The 2sσ level of FO¹⁶⁺ at R = 0.8 bohr

An electron in ℝ³ has H = −½Δ − 9/r_A − 8/r_B in atomic units, with A and B fixed 0.8 apart. In ξ = (r_A+r_B)/0.8 and η = (r_B−r_A)/0.8, 2sσ has axial angular momentum m = 0, one node in ξ and no node in η. We enclose the 2sσ eigenvalue E.

Bounds are rounded outwards (lower ones down, upper ones up). Gaps and percentages come from the printed numbers, unless stated otherwise.

At R = 0 the level is the 2s state of charge 17, at −289/8. At large R, 2sσ becomes A's n = 2 parabolic state with n₁ = 1, n₂ = 0, at −81/8.

With E = −(25/8)p², 2r_Ar_B(H−E) splits into
X = −∂(ξ²−1)∂ + p²(ξ²−1) − 13.6ξ on ξ > 1 and Y = −∂(1−η²)∂ + p²(1−η²) − 0.8η on |η| < 1.
Let α be X's second eigenvalue, and β Y's lowest. Both grow with p, and they cancel at the p of 2sσ. So any p and λ with α ≥ λ ≥ −β prove E ≥ −(25/8)p², and the reverse inequalities prove the reverse.

For a lower bound take p = 2.39 and λ = −2.7, and put ν = 13.6/2p = 680/239 and x = 4.78(ξ−1). Expand in Laguerre functions, f = e^(−x/2) Σ cₖLₖ(x). X is the diagonal 9.56(k+1/2) − ν(ν−1) − 13.6, plus D†D with D = x d/dx + x/2 − 441/239. D†D is a sum of squares that link neighbouring k. Dropping the squares that reach k ≥ 3 can only lower X + 2.7. It leaves a diagonal tail ≥ 17.3 and this form, exact in the proof and rounded here:
−11.37c₀² − 1.810c₁² + 7.750c₂² + (1.845c₀ + c₁)² + (0.8452c₁ + 2c₂)².
Gaussian elimination, here and below on the exact form, gives the pivots −7.97 (c₀), 0.332 (c₁), 3.14 (c₂). Each negative one counts an eigenvalue under λ, and with one negative pivot, α ≥ −2.7.

On series Σ (2l+1)uₗPₗ(η) of Legendre polynomials, Y − 2.7 has the form Σ [(2l+1)(l²+l−3.5)uₗ² + 0.8(l+1)(uₗ−uₗ₊₁)² + 5.7121(l+1)(l+2)(uₗ−uₗ₊₂)²/(2l+3)]. Dropping the squares that reach l ≥ 4 leaves a tail ≥ 16.5 and this symmetric 4×4 band matrix:
l | diagonal | to l+1 | to l+2 | pivot
0 | 1.108 | −0.8 | −3.808 | 1.11
1 | 4.755 | −1.6 | −6.855 | 4.18
2 | 20.31 | −2.4 | – | 2.69
3 | 68.75 | – | – | 23.7
With no negative pivot, β ≥ 2.7 and E ≥ −(25/8)(2.39)² ≥ −17.86.

For an upper bound keep every square, but set the coefficients with k ≥ 3 or l ≥ 4 to zero, which can only raise α and β. At p = 2.35, λ = −2.9 and ν = 136/47, X + 2.9 gives
−11.48c₀² − 2.079c₁² + 7.321c₂² + (1.894c₀ + c₁)² + (0.8936c₁ + 2c₂)² + (−0.1064c₂)²,
with pivots −7.89 (c₀), 0.173 (c₁), −7.09 (c₂), so α < −2.9. Y − 2.9 gives Σ [(2l+1)(l²+l−3.7)uₗ² + 0.8(l+1)(uₗ−uₗ₊₁)² + 5.5225(l+1)(l+2)(uₗ−uₗ₊₂)²/(2l+3)], which is about −3.1 at (u₀, u₁, u₂, u₃) = (25, 8, 4, 1). So β < 2.9 and E < −17.25.

Keeping N Laguerre and L Legendre terms, and tuning p, gives these bounds on E. The spreads are the distances between the two bounds on α, and on β, at the true p.
N | L | α spread | β spread | lower | upper | gap/(−E) | time
0 | 0 | – | – | −26.6 | none | – | 7 ms
3 | 2 | 0.0003 | 4 | −22.7 | −16.7 | 34% | 9 ms
3 | 4 | 0.0003 | 0.2 | −17.70 | −17.39 | 1.8% | 9 ms
3 | 6 | 0.0003 | 0.0009 | −17.4122 | −17.4106 | 0.0092% | 6 ms
4 | 8 | 5×10⁻⁶ | 1×10⁻⁶ | −17.4107926 | −17.4107850 | 4.4×10⁻⁵% | 7 ms
5 | 10 | 2×10⁻⁷ | 4×10⁻¹⁰ | −17.41078739 | −17.41078716 | 1.3×10⁻⁶% | 9 ms
The first row, with no squares, solves 6p + 6.8/p − 46.24/p² = 14.4. With long cuts but one whole group of squares omitted, the bound is −22.6 without p²(1−η²) (30% too low), −19.7 without D†D (13% too low) and −18.05 without 0.8(1−η) (3.7% too low).

Uncertified, the eigenfunctions of X and Y for 2sσ have ⟨ξ⟩ = 1.648, ⟨ξ²⟩ = 3.036, ⟨η⟩ = 0.597 and ⟨η²⟩ = 0.567. So ⟨1/r_A⟩ = (5/2)(1.648 + 0.597)/(3.036 − 0.567) = 2.27, ⟨1/r_B⟩ = (5/2)(1.648 − 0.597)/(3.036 − 0.567) = 1.06. Their unrounded values give ⟨−½Δ⟩ = 11.6 and, by the virial theorem, dE/dR = 7.3.

Changing the number of ξ nodes from 1, cuts that reach a gap of 0.01% before rounding give:
level | ξ, η nodes | p | N | L | E
1sσ | 0, 0 | 4.0 | 2 | 8 | [−50.576, −50.571]
2sσ | 1, 0 | 2.4 | 3 | 6 | [−17.413, −17.410]
3sσ | 2, 0 | 1.7 | 4 | 5 | [−9.4018, −9.4010]
4sσ | 3, 0 | 1.4 | 6 | 5 | [−5.9401, −5.9400]
5sσ | 4, 0 | 1.1 | 9 | 5 | [−4.0999, −4.0998]
Written as −289/(2(n−δ)²), their midpoints have the quantum defects δ ≈ −0.690, −0.881, −0.920, −0.932 and −0.937.